Sharing the kinetic energy among the terms of the potential 2√r + 10r^(3/2) + r³

In the continuum in three dimensions, H = −∇² + V(r) (ħ = 1, mass ½), with V(r) = 2√r + 10r^(3/2) + r³. Bound the lowest level E for ℓ = 0, ℓ = 4 and ℓ = 6 by splitting H into three one-term problems. Errors, in brackets, are relative to the kinetic energy.

Bounds are rounded outwards (lower ones down, upper ones up), and the scaled levels ε are rounded down. Errors come from the printed numbers.

Give each term a share x of T = −∇². The lowest level of a sum is at least the sum of the lowest levels, which by scaling are 2^(4/5) x^(1/5) ε for 2√r, 10^(4/7) x^(3/7) ε for 10r^(3/2) and x^(3/5) ε for r³. Each ε is the level for coefficients of unit size. It depends on λ, where the centrifugal term is (λ² − ¼)/r². Validated node counts bound ε from below. The best shares make ⟨T⟩ equal in the pieces' own ground states. Next, λ²/r² can have its own shares y, so that a piece's kinetic part is proportional to x(−d²/dr² − 1/(4r²)) + yλ²/r², and its own λ is λ√(y/x). The best y make the pieces agree on ⟨1/r²⟩ too. Moments are uncertified, as is a piece's slack, which is its energy in the true state minus its lowest level. Errors are measured from the middle of the true level's interval.

For ℓ = 0, λ = 0.5, and the true level has 12.0800770 < E < 12.0800771, ⟨T⟩ ≈ 4.90 and ⟨1/r²⟩ ≈ 6.75. With ε = 1.83339, 2.70809 and 3.45056, equal shares give 2.562 + 6.304 + 1.785, or E ≥ 10.65 (29%), and ⟨T⟩ ≈ 1.54, 8.11 and 3.21. Shares 0.0784, 0.8056 and 0.116 give 1.9184 + 9.2015 + 0.9475, or E ≥ 12.067 (0.27%), with ⟨T⟩ ≈ 4.89, 4.90 and 4.90, and ⟨1/r²⟩ ≈ 7.45, 6.77 and 6.17. With both kinds of share:
term | x | y | own λ | ε | level | ⟨1/r²⟩ | share of slack
2√r | 0.07 | 0.0949 | 0.58218 | 1.87843 | 1.92149 | 6.76 | 35%
10r^(3/2) | 0.8 | 0.8077 | 0.50240 | 2.71194 | 9.18704 | 6.76 | 4%
r³ | 0.13 | 0.0974 | 0.43279 | 3.27596 | 0.96317 | 6.76 | 61%
This sums to E ≥ 12.0717 (0.17%), so y removes 36% of the error. The radial function exp(−½(r/b)²) has ⟨H⟩ ≈ 1.5/b² + 2.0741√b + 12.78457b^(3/2) + 2.25676b³. At b = 0.553 that is 4.90502 + 1.54238 + 5.25743 + 0.38165, so E ≤ 12.0865 (0.13%). The radial function exp(−½(r/b)^1.9) has ⟨H⟩ ≈ 1.37138824/b² + 2.1165002√b + 13.655451b^(3/2) + 2.608379b³. At b = 0.529 that is 4.9005980 + 1.5393811 + 5.2539938 + 0.3861337, so E ≤ 12.080107 (0.00061%).

For ℓ = 4, λ = 4.5, and the true level has 36.92488 < E < 36.92489, ⟨T⟩ ≈ 16.3 and ⟨1/r²⟩ ≈ 0.662. With ε = 3.21233, 8.45069 and 15.5358, equal shares give 4.490 + 19.672 + 8.036, or E ≥ 32.1 (30%), and ⟨T⟩ ≈ 2.69, 25.3 and 14.5. Shares 0.0351, 0.7179 and 0.247 give 2.8622 + 27.3296 + 6.7135, or E ≥ 36.905 (0.12%), with ⟨T⟩ ≈ 16.3, 16.3 and 16.3, and ⟨1/r²⟩ ≈ 0.684, 0.667 and 0.646. With both kinds of share:
term | x | y | own λ | ε | level | ⟨1/r²⟩
2√r | 0.025 | 0.0373 | 5.4966 | 3.4417 | 2.86540 | 0.663
10r^(3/2) | 0.675 | 0.7277 | 4.6724 | 8.67974 | 27.33882 | 0.662
r³ | 0.3 | 0.235 | 3.9828 | 13.8326 | 6.71702 | 0.663
This sums to E ≥ 36.9212 (0.023%), so y removes 81% of the error. The radial function r⁴ exp(−½(r/b)²) has ⟨H⟩ ≈ 5.5/b² + 3.01033√b + 35.31738b^(3/2) + 13.7555b³. At b = 0.58 that is 16.34958 + 2.29260 + 15.60021 + 2.68386, so E ≤ 36.9263 (0.0087%).

For ℓ = 6, λ = 6.5, and the true level has 48.757137 < E < 48.757138, ⟨T⟩ ≈ 22.0 and ⟨1/r²⟩ ≈ 0.452. With ε = 3.65155, 11.0528 and 22.4001, equal shares give 5.10 + 25.73 + 11.59, or E ≥ 42.4 (29%), and ⟨T⟩ ≈ 3.06, 33.1 and 20.9. Shares 0.0283, 0.6807 and 0.291 give 3.1164 + 34.9390 + 10.6804, or E ≥ 48.735 (0.10%), with ⟨T⟩ ≈ 22.0, 22.0 and 22.0, and ⟨1/r²⟩ ≈ 0.464, 0.455 and 0.445. With both kinds of share:
term | x | y | own λ | ε | level | ⟨1/r²⟩
2√r | 0.019 | 0.0297 | 8.1267 | 3.95775 | 3.11906 | 0.453
10r^(3/2) | 0.621 | 0.6883 | 6.8432 | 11.4885 | 34.91539 | 0.453
r³ | 0.36 | 0.282 | 5.7529 | 19.7879 | 10.71966 | 0.453
This sums to E ≥ 48.7541 (0.014%), so y removes 86% of the error. The radial function r⁶ exp(−½(r/b)²) has ⟨H⟩ ≈ 7.5/b² + 3.268206√b + 44.764158b^(3/2) + 21.547045b³. At b = 0.584 that is 21.990524 + 2.497560 + 19.977893 + 4.291669, so E ≤ 48.75765 (0.0023%).